Quantum Max Cut on a graph with 7 vertices and 10 edges

On 7 qubits, hᵢⱼ = (1 − SWAPᵢⱼ)/2 projects on a singlet. Bound the top eigenvalue λ of Σ hᵢⱼ over the 10 edges 1–2, 1–5, 2–3, 2–7, 3–4, 3–7, 4–5, 5–6, 5–7, 6–7.

Bounds are rounded outwards (lower ones down, upper ones up). Percentages come from the printed bounds, and the share of λ that the matching achieves is rounded down.

Any state's score bounds λ from below. A maximum cut, {1,4,6,7} | {2,3,5}, misses 2–3, 6–7, and scores 8/2 as a product state. Singlets on the matching 2–7, 3–4, 5–6 leave 1/4 on the other edges, and score 3 + 7/4 = 4.75.

From above, a star of d edges has Σh ≤ (d+1)/2, so the positive parts of 2⟨h⟩ − 1 form a fractional matching. Its dual, yᵢ + yⱼ ≥ 1 with y = 1/2 on every vertex, gives λ ≤ (10 + 3.5)/2 = 6.75.

Squares of Hermitian operators are nonnegative, and expand by h² = h and {hᵢⱼ, hᵢₖ} = (hᵢⱼ + hᵢₖ − hⱼₖ)/2. Images are under (1 4)(2 3).
  (3 − 2(h₁₂ + h₁₅))² = 9 − 6(h₁₂ + h₁₅) − 2h₂₅, weight 1, 2 images
  (3 − 2(h₂₃ + h₂₇ + h₃₇))² = 9 − 6(h₂₃ + h₂₇ + h₃₇), weight 1
  (3 − 2(h₅₆ + h₅₇ + h₆₇))² = 9 − 6(h₅₆ + h₅₇ + h₆₇), weight 1
The weighted sum is ≥ 0, with constant 2×9 + 9 + 9 = 36. Dropping non-edges, each coefficient of −h should reach 6:
  1–2, 3–4: 6
  1–5, 4–5: 6
  2–3: 6
  2–7, 3–7: 6
  5–6: 6
  5–7: 6
  6–7: 6
So λ ≤ 36/6 = 6.

Diagonalization certifies 5.57077 ≤ λ ≤ 5.57078. Measured from the lower end, the stars are 21% off and these squares 7.7%. At level k of a hierarchy, a semidefinite program finds the best sum of squares of degree-k polynomials in Paulis or swaps:
  Pauli level 1 (13 moments): λ ≤ 7.3315, 32% off
  swap level 1 (70 moments): λ ≤ 5.7181, 2.6% off
  Pauli level 2 (70 moments): λ ≤ 5.6203, 0.89% off
  swap level 2 (127 moments, 0.5 s): λ ≤ 5.57078, <0.001% off

Uncertified ⟨h⟩ at swap level 1 (in brackets, the top eigenstate), for one edge of each symmetry class: 0.78 (0.83) on 1–2, 0.62 (0.61) on 1–5, 0.32 (0.15) on 2–3, 0.57 (0.61) on 2–7, 0.46 (0.33) on 5–6, 0.47 (0.66) on 5–7, 0.54 (0.33) on 6–7. The relaxation puts 7.653 on the 21 pairs within {1…7}, where a total spin ≥ 1/2 allows (7 − 1)(7 + 3)/8 = 7.5. That constraint alone gives 5.6733, closing 30% of the gap. Summed before rounding, the relaxation puts 3.122 on 1–2, 1–5, 2–3, 3–4, 4–5, whose top eigenvalue is ≈ 3.118. That constraint alone gains almost nothing.

Total spin 7/2 scores 0. For each lower total spin S, the top eigenvalue, and its bound from swap level 1 with ⟨hS²⟩ = S(S+1)⟨h⟩ imposed:
  S = 5/2, irrep [6,1], dimension 7 − 1 = 6: x/2 ≈ 2.866, where x² − 8x + 13 = 0; bound 2.867
  S = 3/2, irrep [5,2], dimension 21 − 7 = 14: 4.617; bound 4.706
  S = 1/2, irrep [4,3], dimension 35 − 21 = 14: x/2 ≈ 5.571, where x⁴ − 30x³ + 324x² − 1486x + 2419 = 0; bound 5.656
Only S = 1/2 has a bound reaching λ.

By the printed squares alone, the matching achieves 4.75/6 ≥ 79.1% of λ.